The ground-state spin of V₁₃ as a 13-site fragment of the face-centred cubic lattice

All 13 sites are V⁴⁺ (s = 1/2). H = Σ J Sᵢ·Sⱼ over 26 bonds (model values, cm⁻¹):
J = 200 on 3–8, 4–11, 5–8, 6–13, 7–11, 9–12, 10–12
J = 60 on 3–9, 4–10, 5–9, 6–9, 6–10, 7–10, 9–13, 10–13, 12–13
J = 40 on 1–3, 1–5, 1–6, 1–9, 2–4, 2–6, 2–7, 2–10, 3–5, 4–7
Without diagonalizing, which total spin from 1/2 to 13/2 has the least energy E(S)? M is the total Sᶻ.

Bounds are rounded outwards (lower ones down, upper ones up) unless marked “about”. Differences and the percentage come from the printed bounds.

Lieb–Mattis fails on the loop 1–3–5–1, with its 3 antiferromagnetic bonds. A best collinear state turns 3…7, 12 down and frustrates 1–9, 2–10, 3–5, 4–7, 9–13, 10–13, for an energy −585 + 2×70 = −445 and |M| = 1/2.

S(A) sums the spins on the sites A, and a ⊗ b → c gives the sizes of two spins and of their sum. In a coupled state Sᵢ acts as gᵢS(A) (projection theorem), with g = 1 at first. Joining A to B adds the energy K times the product S(A)·S(B), where K = Σ J gᵢgⱼ over the bonds between them:
  Align S(1,8) to 1: g = 1/2.
  Align S(3,5) to 1: g = 1/2, inner bonds 40×0.25 = 10.
  Align S(4,7) to 1: g = 1/2, inner bonds 40×0.25 = 10.
  Align S(9,10) to 1: g = 1/2.
  S₆ with S₁₃, 1/2 ⊗ 1/2 → 0: product (0 − 0.75 − 0.75)/2 = −0.75, K = 200, energy −150.
  S(9,10) with S₁₂, 1 ⊗ 1/2 → 1/2: product (0.75 − 2 − 0.75)/2 = −1, K = 2×200×(1/2) = 200, energy −200; g scales by (2 − 1)/0.75 = 4/3 and −1/3.
  S(1,8) with S(3,5), 1 ⊗ 1 → 0: product (0 − 2 − 2)/2 = −2, K = 2×40×(1/2)×(1/2) + 2×200×(1/2)×(1/2) = 120, energy −240.
  S(4,7) with S₁₁, 1 ⊗ 1/2 → 1/2: product (0.75 − 2 − 0.75)/2 = −1, K = 2×200×(1/2) = 200, energy −200; g scales by (2 − 1)/0.75 = 4/3 and −1/3.
  S₂ with S(9,10,12), 1/2 ⊗ 1/2 → 1: product (2 − 0.75 − 0.75)/2 = 0.25, K = 40×(2/3) = 80/3, energy 20/3; g scales by 1/2 and 1/2.
  S(2,9,10,12) with S(4,7,11), 1 ⊗ 1/2 → 1/2: product (0.75 − 2 − 0.75)/2 = −1, K = 2×40×(1/2)×(2/3) + 2×60×(1/3)×(2/3) = 160/3, energy −160/3.
So min E ≤ 2×10 − 150 − 2×200 − 240 + 20/3 − 160/3 = −2450/3, with S = 1/2 carried by S(2,4,7,9,10,11,12). A matrix-product state certifies E(1/2) ≤ −835.42. Any sector with a lower bound above that is out.

Split H − 140M into solvable pieces, whose minima add up to a lower bound. M′ is a piece's own M:
  30 S₃·S₈ − 30M′ is least at 1/2 ⊗ 1/2 → 0: 30×(−0.75) − 30×0 = −22.5; likewise S₄·S₁₁, S₅·S₈ and S₇·S₁₁
  80 S₆·S₁₃ − 80M′ is least at 1/2 ⊗ 1/2 → 0: 80×(−0.75) − 80×0 = −60
  40 S₉·S₁₂ − 40M′ is least at 1/2 ⊗ 1/2 → 0: 40×(−0.75) − 40×0 = −30; likewise S₁₀·S₁₂
  60 S₁₂·S₁₃ − 60M′ is least at 1/2 ⊗ 1/2 → 0: 60×(−0.75) − 60×0 = −45
  40 S₆·S(1,2) − 60M′ is least at 1/2 ⊗ 1 → 1/2: 40×(−1) − 60×(1/2) = −70
  70 S₈·S(3,5) − 20M′ is least at 1/2 ⊗ 1 → 1/2: 70×(−1) − 20×(1/2) = −80; likewise S₁₁·S(4,7)
  160 S₁₂·S(9,10) is least at 1/2 ⊗ 1 → 1/2: 160×(−1) = −160
  10 S(1,3,9)² − 30M′ is least at spin 1/2: 10×0.75 − 30×(1/2) = −7.5; likewise S(1,5,9)², S(2,4,10)² and S(2,7,10)²
  20 S(3,5,8)² is least at spin 1/2: 20×0.75 = 15; likewise S(4,7,11)²
  30 S(6,9,13)² is least at spin 1/2: 30×0.75 = 22.5; likewise S(6,10,13)²
  20 S(1,8)·S(3,5) − 20M′ is least at 1 ⊗ 1 → 0: 20×(−2) − 20×0 = −40; likewise S(2,11)·S(4,7)
  40 S(3,5)·S(8,9) − 40M′ is least at 1 ⊗ 1 → 0: 40×(−2) − 40×0 = −80; likewise S(4,7)·S(10,11)
Bonds in several pieces get their full J: 2×20 = 40 on 1–3, 1–9; 70 + 2×40 + 30 + 20 = 200 on 3–8; 40 + 20 = 60 on 3–9; 80 + 2×60 = 200 on 6–13; 160 + 40 = 200 on 9–12 (and bonds equivalent by symmetry). The pieces' fields total 60 + 2×30 + 20 = 140 on 1, 2; 40 + 2×30 + 2×20 = 140 on 3, 4, 5, 7, 8, 11; 80 + 60 = 140 on 6, 13; 2×40 + 2×30 = 140 on 9, 10; 60 + 2×40 = 140 on 12. Subtract the squares' s(s+1) terms, 315. The sum is −4×22.5 − 60 − 2×30 − 45 − 70 − 2×80 − 160 − 4×7.5 + 2×15 + 2×22.5 − 2×40 − 2×80 − 315 = −1155, so at M = S, E(S) ≥ −1155 + 140S. That reaches −835.42 at S ≈ 2.28, and excludes S ≥ 5/2.

A moment bound minimizes ⟨H⟩ requiring only ⟨O†O⟩ ≥ 0 for spin polynomials O of a given degree (at degree 3, scalars and vectors on connected sites), and that S² acts as S(S+1) in the moments used. Optimality adds two facts about a sector's lowest state: ⟨[H, Sᵢ·Sⱼ×Sₖ]⟩ = 0, and ⟨[O, [H, O]]⟩ ≥ 0 for O = Σ c Sᵢ·Sⱼ. Certified bounds on E(S) (costs are for S = 1/2), with a dash where one wasn't run:
S | multiplets | degree 1 (32 moments, <0.1 s) ≥ | degree 2 (634, 0.5 s) ≥ | + optimality (634, 1 s) ≥ | + degree 3 (2036, 5 s) ≥ | trial ≤
1/2 | 429 | −1335.01 | −836.93 | −836.30 | −835.47 | −835.42
3/2 | 572 | −1292.89 | −793.42 | −792.39 | −790.25 | −790.06
5/2 | 429 | −1212.64 | −689.65 | – | – | –
The spins not listed are already excluded.

Degree 1 removes none; degree 2 removes S = 3/2. E(1/2) is enclosed to 0.05 cm⁻¹ (0.0060% of 835.42). So the ground state has S = 1/2, as the collinear state suggests. The lowest level of another spin lies between −790.25 + 835.42 = 45.17 and −790.06 + 835.47 = 45.41 cm⁻¹ higher. In H − hM, no higher spin crosses before h = 45.17 cm⁻¹, about 48 T at g = 2 (0.9337 cm⁻¹ per tesla).

Uncertified, symmetrized ⟨Sᵢ·Sⱼ⟩ at S = 1/2 in the last relaxation (trial state in brackets), for one bond of each symmetry class: −0.37 (−0.37) on 1–3, −0.10 (−0.10) on 1–6, 0.17 (0.17) on 1–9, 0.25 (0.25) on 3–5, −0.50 (−0.50) on 3–8, −0.25 (−0.25) on 3–9, −0.09 (−0.09) on 6–9, −0.72 (−0.72) on 6–13, −0.49 (−0.49) on 9–12, 0.09 (0.09) on 9–13, −0.09 (−0.09) on 12–13.